The first gap of a non-separable three-dimensional optical lattice, without searching the zone

An atom in the infinite continuum has H = −(∂x² + 2∂y² + ∂z²) + V, of period 2π in each coordinate, with

V = −0.4 C₁ − 0.5 C₂ − 0.6 C₃ − 0.8 C₄ + 0.8 C₅ − 0.6 C₆ − 0.4 C₇
C₁ = cos x
C₂ = cos y
C₃ = cos z
C₄ = cos x cos z
C₅ = cos y cos z
C₆ = cos x cos y cos z
C₇ = cos 2y cos z

All quantities are dimensionless, and Eₙ(k) is the nth Bloch level. Bound Δ = min E₂(k) − max E₁(k).

Bounds are rounded outwards (lower ones down, upper ones up). Percentages and bounds on Δ come from the printed numbers.

First compare with separable potentials. For factors in [−1, 1], a product falls short of 1 by at most the sum of their shortfalls, and is at most the mean of their squares. Both bounds are exact at the origin:

−1 + cos x + cos z ≤ C₄ ≤ 1/2 + (1/4) cos 2x + (1/4) cos 2z
−1 + cos y + cos z ≤ C₅ ≤ 1/2 + (1/4) cos 2y + (1/4) cos 2z
−2 + cos x + cos y + cos z ≤ C₆ ≤ 1/2 + (1/6) cos 2x + (1/6) cos 2y + (1/6) cos 2z
−1 + cos 2y + cos z ≤ C₇ ≤ 1/2 + (1/4) cos 4y + (1/4) cos 2z
V ≥ V₋ = −1.7 − 0.4 cos x − 0.3 cos 2x + 0.3 cos y − 0.1 cos 2y − 0.1 cos 4y + 0.2 cos z − 0.4 cos 2z
V ≤ V₊ = 2.8 − 1.8 cos x − 1.1 cos y − 0.2 cos 2y − 2.4 cos z + 0.2 cos 2z

Their bands are sums of one-dimensional bands, whose edges are periodic or antiperiodic levels. Leaving out the constants:

axis | V₋: band 1 starts above | V₋: band 2 starts above | V₊: band 1 ends below
x | −0.103 | 0.444 | −0.915
y | −0.024 | 0.647 | −0.143
z | −0.047 | 0.338 | −1.301

So E₁ ≤ 2.8 − 0.915 − 0.143 − 1.301 = 0.441 and, exciting along z, E₂ ≥ −1.7 − 0.103 − 0.024 + 0.338 = −1.489. These bounds overlap, so they don't decide whether there is a gap.

Next put walls at x, y, z = ±π. Every Bloch state is allowed by free (Neumann) walls, and every state within hard (Dirichlet) walls obeys any Bloch condition. So at all k, E₂ is at least the second free level N₂, and E₁ at most the first hard level D₁. The box's states separate by parity. Term by term V ≥ −(0.4×1 + 0.5×1 + 0.6×1 + 0.8×1 + 0.8×1 + 0.6×1 + 0.4×1) = −4.1, and subdividing the cell proves V ≥ v = −2.51.

The factor cosⁿ(x/2) vanishes on the walls, and has ⟨−∂x²⟩ = n²/(8n − 4) and ⟨cos hx⟩ = n!²/[(n − h)!(n + h)!]. The product with n = 2, 1 and 2 has kinetic energy 1/3 + 1/2 + 1/3, and ⟨C₁⟩ = 2/3, ⟨C₂⟩ = 1/2, ⟨C₃⟩ = 2/3, ⟨C₄⟩ = 4/9, ⟨C₅⟩ = 1/3, ⟨C₆⟩ = 2/9 and ⟨C₇⟩ = 0. So D₁ ≤ 0.028.

N₂ is the least of the second all-even free level and the other parities' lowest ones.

In large bases of sines and cosines, Ritz's method and a Schur complement, with V ≥ −2.51 on the omitted functions, give:

walls | first function | its energy | lowest level | second level
free | 1 | 0 | [−0.493, −0.492] | [0.558, 0.559]
free | sin(z/2) | 0.55 | [0.281, 0.282] | –
free | sin(y/2) | 0.75 | [0.13835, 0.13836] | –
free | sin(x/2) | 0.45 | [0.241, 0.242] | –
free | sin(y/2) sin(z/2) | 1.5 | [1.226, 1.227] | –
free | sin(x/2) sin(z/2) | 0.8 | [0.517, 0.518] | –
free | sin(x/2) sin(y/2) | 1.2 | [0.861, 0.862] | –
free | sin(x/2) sin(y/2) sin(z/2) | 1.825 | [1.628, 1.629] | –
hard | cos(x/2) cos(y/2) cos(z/2) | 0.175 | [−0.02668, −0.02667] | –

So N₂ ≥ 0.13835, from the sin(y/2) level, D₁ ≤ −0.02667, and Δ ≥ 0.16502. Conversely, E₂ ≤ 0.13836 at k = (0, 1/2, 0) and E₁ ≥ −0.02668 at (1/2, 1/2, 1/2), so Δ ≤ 0.16504. Reflected in the walls, a box's states are Bloch states, and here the walls lose nothing within the precision. Smaller bases, with at least one function for each level, fall short of that upper bound on Δ as follows.

kinetic energy up to | free functions | N₂ ≥ | D₁ ≤ | Δ ≥ | relative shortfall | time
1 | 10 | −1.31 | 0.18 | −1.49 | 1003% | 34 ms
2.5 | 26 | −0.09 | 0.18 | −0.27 | 264% | 90 ms
5 | 59 | 0.120 | −0.016 | 0.136 | 18% | 34 ms
10 | 138 | 0.1380 | −0.0244 | 0.1624 | 1.6% | 36 ms
20 | 343 | 0.13835 | −0.02666 | 0.16501 | 0.018% | 57 ms

Moving one pair of walls to 0 and 2π gives N₂ ≥ −0.445 and D₁ ≤ 0.948 for x; N₂ ≥ −0.114 and D₁ ≤ 0.215 for y; N₂ ≥ −0.452 and D₁ ≤ 0.796 for z. Each of these fails to separate the bands.